Local energies for the Bose–Hubbard model on a trigonal bipyramid

The bonds ⟨ij⟩ are 1–2, 1–3, 1–4, 1–5, 2–3, 2–4, 2–5, 3–4, 3–5. N bosons have H = −Σ t(bᵢ†bⱼ + bⱼ†bᵢ) + Σ U nᵢ(nᵢ − 1)/2. Enclose the lowest eigenvalue E₀ for
  (a) N = 2; t = 1; U = 6
  (b) N = 2; t = 1; U = 12 on sites 4, 5 and 6 elsewhere
  (c) N = 2; t = 1; U = 20

Bounds are rounded outwards (lower ones down, upper ones up). Percentages come from the rounded numbers as printed.

(a) Use the symmetric wavefunction ψ of the N positions, labelled by the sites' occupations. A hop from a site with n bosons then carries a factor n. No off-diagonal element is positive, so by Perron–Frobenius some ground state is nonnegative and has every symmetry. Up to the site permutations (1 2 3), (1 2) and (4 5), the amplitudes (with their weights) are ψ₁ on 20000 (3), ψ₂ on 11000 (6), ψ₃ on 10010 (12), ψ₄ on 00020 (2), ψ₅ on 00011 (2). The weight w counts the configurations that share an amplitude, times N!/Π nᵢ!. H is symmetric for the squared norm Σ wψ², and ⟨H⟩ = Σ wψ(Hψ)/Σ wψ². On the amplitudes, H acts as
  (Hψ)₁ = 6ψ₁ − 4ψ₂ − 4ψ₃
  (Hψ)₂ = −2ψ₁ − 2ψ₂ − 4ψ₃
  (Hψ)₃ = −ψ₁ − 2ψ₂ − 2ψ₃ − ψ₄ − ψ₅
  (Hψ)₄ = −6ψ₃ + 6ψ₄
  (Hψ)₅ = −6ψ₃
The row sums are −2, −8, −7, 0, −6, so E₀ ≥ −8 (Gershgorin).

For any positive ψ, the lowest level is a weighted average of the entry-by-entry ratios Hψ/ψ, as the overlap of ψ with that nonnegative ground state shows. So the least ratio is a lower bound (Barta), while ⟨H⟩ is an upper bound. ψ = (3, 5, 4, 2, 4) gives Hψ = (−18, −32, −27, −12, −24), with ratios −6, −6.4, −6.75, −6, −6. The least gives E₀ ≥ −27/4 = −6.75, and ⟨H⟩ = (−162 − 960 − 1296 − 48 − 192)/(27 + 150 + 192 + 8 + 32) = −2658/409 ≤ −6.4987.

ψ = (10, 17, 14, 7, 13) gives Hψ = (−64, −110, −92, −42, −84), with ratios of about −6.4, −6.47, −6.57, −6, −6.46. The least gives E₀ ≥ −46/7 ≥ −6.5715, and ⟨H⟩ = (−1920 − 11220 − 15456 − 588 − 2184)/(300 + 1734 + 2352 + 98 + 338) ≤ −6.5051.

ψ = (53, 90, 75, 36, 70) gives Hψ = (−342, −586, −489, −234, −450), with ratios of about −6.45, −6.51, −6.52, −6.5, −6.43. The least gives E₀ ≥ −6.52, and ⟨H⟩ = (−54378 − 316440 − 440100 − 16848 − 63000)/(8427 + 48600 + 67500 + 2592 + 9800) ≤ −6.5057.

Hence −6.52 ≤ E₀ ≤ −6.5057, a gap of 0.22% of the trial energy's depth below the best unsymmetrized configuration (at 0). Numerically (uncertified) E₀ ≈ −6.5059, so the lower bound has 99% of the slack.

(b) Now
  (Hψ)₁ = 6ψ₁ − 4ψ₂ − 4ψ₃
  (Hψ)₂ = −2ψ₁ − 2ψ₂ − 4ψ₃
  (Hψ)₃ = −ψ₁ − 2ψ₂ − 2ψ₃ − ψ₄ − ψ₅
  (Hψ)₄ = −6ψ₃ + 12ψ₄
  (Hψ)₅ = −6ψ₃
The row sums are −2, −8, −7, 6, −6, so E₀ ≥ −8.

ψ = (4, 6, 5, 2, 5) gives Hψ = (−20, −40, −33, −6, −30), with ratios of about −5, −6.67, −6.6, −3, −6. The least gives E₀ ≥ −20/3 ≥ −6.6667, and ⟨H⟩ = (−240 − 1440 − 1980 − 24 − 300)/(48 + 216 + 300 + 8 + 50) = −1992/311 ≤ −6.4051.

ψ = (10, 17, 14, 5, 13) gives Hψ = (−64, −110, −90, −24, −84), with ratios of about −6.4, −6.47, −6.43, −4.8, −6.46. The least gives E₀ ≥ −110/17 ≥ −6.4706, and ⟨H⟩ = (−1920 − 11220 − 15120 − 240 − 2184)/(300 + 1734 + 2352 + 50 + 338) ≤ −6.4273.

ψ = (48, 82, 67, 22, 63) gives Hψ = (−308, −528, −431, −138, −402), with ratios of about −6.42, −6.44, −6.43, −6.27, −6.38. The least gives E₀ ≥ −264/41 ≥ −6.4391, and ⟨H⟩ = (−44352 − 259776 − 346524 − 6072 − 50652)/(6912 + 40344 + 53868 + 968 + 7938) ≤ −6.4289.

Hence −6.4391 ≤ E₀ ≤ −6.4289, a gap of 0.16% of the trial energy's depth below the best unsymmetrized configuration (at 0). Numerically E₀ ≈ −6.4290, so the lower bound has over 99% of the slack.

(c) Now
  (Hψ)₁ = 20ψ₁ − 4ψ₂ − 4ψ₃
  (Hψ)₂ = −2ψ₁ − 2ψ₂ − 4ψ₃
  (Hψ)₃ = −ψ₁ − 2ψ₂ − 2ψ₃ − ψ₄ − ψ₅
  (Hψ)₄ = −6ψ₃ + 20ψ₄
  (Hψ)₅ = −6ψ₃
The row sums are 12, −8, −7, 14, −6, so E₀ ≥ −8.

ψ = (2, 6, 5, 2, 5) gives Hψ = (−4, −36, −31, 10, −30), with ratios −2, −6, −6.2, 5, −6. The least gives E₀ ≥ −31/5 = −6.2, and ⟨H⟩ = (−24 − 1296 − 1860 + 40 − 300)/(12 + 216 + 300 + 8 + 50) = −1720/293 ≤ −5.8703.

ψ = (2, 7, 6, 2, 6) gives Hψ = (−12, −42, −36, 4, −36), with ratios −6, −6, −6, 2, −6. The least gives E₀ ≥ −6, and ⟨H⟩ = (−72 − 1764 − 2592 + 16 − 432)/(12 + 294 + 432 + 8 + 72) = −2422/409 ≤ −5.9217.

ψ = (24, 84, 71, 17, 72) gives Hψ = (−140, −500, −423, −86, −426), with ratios of about −5.83, −5.95, −5.96, −5.06, −5.92. The least gives E₀ ≥ −423/71 ≥ −5.9578, and ⟨H⟩ = (−10080 − 252000 − 360396 − 2924 − 61344)/(1728 + 42336 + 60492 + 578 + 10368) ≤ −5.9457.

Hence −5.9578 ≤ E₀ ≤ −5.9457, a gap of 0.20% of the trial energy's depth below the best unsymmetrized configuration (at 0). Numerically E₀ ≈ −5.9459, so the lower bound has 98% of the slack.